Delsarte–Yudin bounds for 73 particles on the sphere S² with the dome-shaped repulsion max(0, 1 − (r/0.8)²)²

N = 73 classical particles lie on the unit sphere in ℝ³, and r is the chord between two. The energy E sums max(0, 1 − (r/0.8)²)² over all 2628 pairs, and E₀ is its minimum. Particles may coincide.

Bounds are rounded outwards (lower ones down, upper ones up). Gaps and the slack on the trial come from the printed bounds.

Write max(0, 1 − (r/0.8)²)² as f(t), with t = x·y = 1 − r²/2. The zonal polynomials of S² are P₁ = t, P₂ = (3t² − 1)/2, P₃ = (5t³ − 3t)/2, P₄ = (35t⁴ − 30t² + 3)/8, P₅ = (63t⁵ − 70t³ + 15t)/8, … By the addition theorem, each structure factor S_k = 1 + (2/73) Σ_pairs P_k(t) is a sum of squares. For h = Σ c_k P_k,
E = 2664.5 c₀ − 36.5 h(1) + Σ_pairs (f − h) + 36.5 Σ_(k≥1) c_k S_k,
so E₀ ≥ 2664.5 c₀ − 36.5 h(1) if h ≤ f and c₁, c₂, … ≥ 0. Numerically f = 0.0533 + 0.147 P₁ + 0.207 P₂ + 0.221 P₃ + 0.193 P₄ + 0.137 P₅ + 0.0729 P₆ + 0.0181 P₇ − 0.0156 P₈ − 0.0264 P₉ − 0.0201 P₁₀ + … The negative P₈ term rules out h = f.

Linear programs find h, and interval arithmetic proves h ≤ f. The dual optimum (uncertified) gives a particle w partners at each contact point t, and its first negative S_k shows the least degree worth trying next. Up to degree 4 nothing beats h = 0 noticeably.
degree | t (w) with w ≥ 0.01 | f(t) | lower bound | next S_k ≤ −0.002 (k ≤ 30) | seconds
5 | −0.778 (19.9), −0.016 (31.9), 0.747 (20.1) | 0, 0, 0.044 | 32.6 | S₆ = −21 | 0.07
7 | −0.886 (10.5), −0.446 (20.5), 0.168 (22.8), 0.721 (16.3), 1 (1.9) | 0, 0, 0, 0.016, 1 | 79.59 | S₈ = −0.061 | 0.06
9 | −0.886 (10.5), −0.446 (20.5), 0.167 (22.8), 0.72 (16.3), 1 (1.9) | 0, 0, 0, 0.016, 1 | 79.59 | S₁₁ = −7.2 | 0.08
12 | −0.896 (9.5), −0.504 (17.4), −0.16 (7.1), 0.194 (19.9), 0.72 (16.1), 1 (2) | 0, 0, 0, 0, 0.016, 1 | 80.44 | S₁₃ = −5.4 | 0.08
30 | −0.91 (8), …, 0.126 (2.2), 0.259 (10.7), 0.718 (16.1), 1 (2) | 0, …, 0, 0, 0.014, 1 | 81.17 | – | 0.1

The best of 300 descents puts the particles on 24 sites, to within r = 0.02: 2 sites holding 4, 21 sites holding 3 and 1 site holding 2. Between sites t runs from −0.968 to 0.747. Its S_k start 0.036, 0.036, 0.023, 0.12, 0.024, 0.15, 0.14, 6.5, 14, 2.5. Its verified energy gives 81.17 ≤ E₀ ≤ 85.51. Random positions average 140.16, so the correlation energy (the amount that the upper bound saves) is 54.65. Relative to the correlation energy, the gap is 97% at degree 5, 11% at 7, 11% at 9, 9.3% at 12 and 7.9% at 30.

A short certificate is exactly
h = 0.04384 + 0.1274 P₁ + 0.1854 P₂ + 0.211 P₃ + 0.1889 P₄ + 0.1376 P₅ + 0.0728 P₆ + 0.027 P₇ + 0.0044 P₁₁ + 0.0016 P₁₂,
with h ≤ f proved on 19 subintervals. It has h(1) = 0.99994 against f(1) = 1, so E₀ ≥ 80.31. Its slack on the trial is 5.20. From unrounded values, the S_k supply 41.0% of that, including S₁ (3.2%), S₂ (4.7%), S₃ (3.4%), S₄ (15.3%), S₅ (2.3%), S₆ (7.6%) and S₇ (2.7%). The table shares out the rest, assigning the trial's pairs to the nearest local minimum of f − h.
t | P₁, P₂, P₃, P₄, P₅, P₆, P₇, P₁₁, P₁₂ | f | h | pairs | share of slack
−0.896 | −0.896, 0.704, −0.454, 0.184, 0.066, −0.263, 0.38, 0.08, 0.078 | 0 | −0.00006 | 333 | 10.9%
−0.507 | −0.507, −0.114, 0.435, −0.3, −0.074, 0.319, −0.237, −0.041, 0.227 | 0 | −0.00009 | 563 | 3.5%
−0.159 | −0.159, −0.462, 0.228, 0.283, −0.264, −0.159, 0.273, 0.228, −0.094 | 0 | −0.00006 | 213 | 1.1%
0.195 | 0.195, −0.443, −0.274, 0.239, 0.303, −0.091, −0.293, −0.183, −0.176 | 0 | −0.00005 | 809 | 12.2%
0.72 | 0.72, 0.278, −0.147, −0.393, −0.392, −0.19, 0.082, −0.048, −0.218 | 0.01563 | 0.01562 | 634 | 31.2%
1 | 1, 1, 1, 1, 1, 1, 1, 1, 1 | 1.00000 | 0.99994 | 76 | 0.1%

The same h gives E₀ ≥ 0.02192N² − 0.49997N for every N.
N | lower | trial's sites × occupancy | upper
71 | 75.00 | 19×3 + 7×2 | 80.78
72 | 77.63 | 1×4 + 22×3 + 1×2 | 82.33
73 | 80.31 | 2×4 + 21×3 + 1×2 | 85.51
74 | 83.03 | 2×4 + 22×3 | 87.88
75 | 85.80 | 3×4 + 21×3 | 91.09

Must particles come close? If all pairs have r ≥ r₀, h ≤ f is only needed there, and degree 30 gives E ≥ 81.53 for r₀ = 0.05, E ≥ 84.40 for r₀ = 0.1 and E ≥ 92.95 for r₀ = 0.2. The last exceeds the upper bound, so every ground state has a pair with r < 0.2.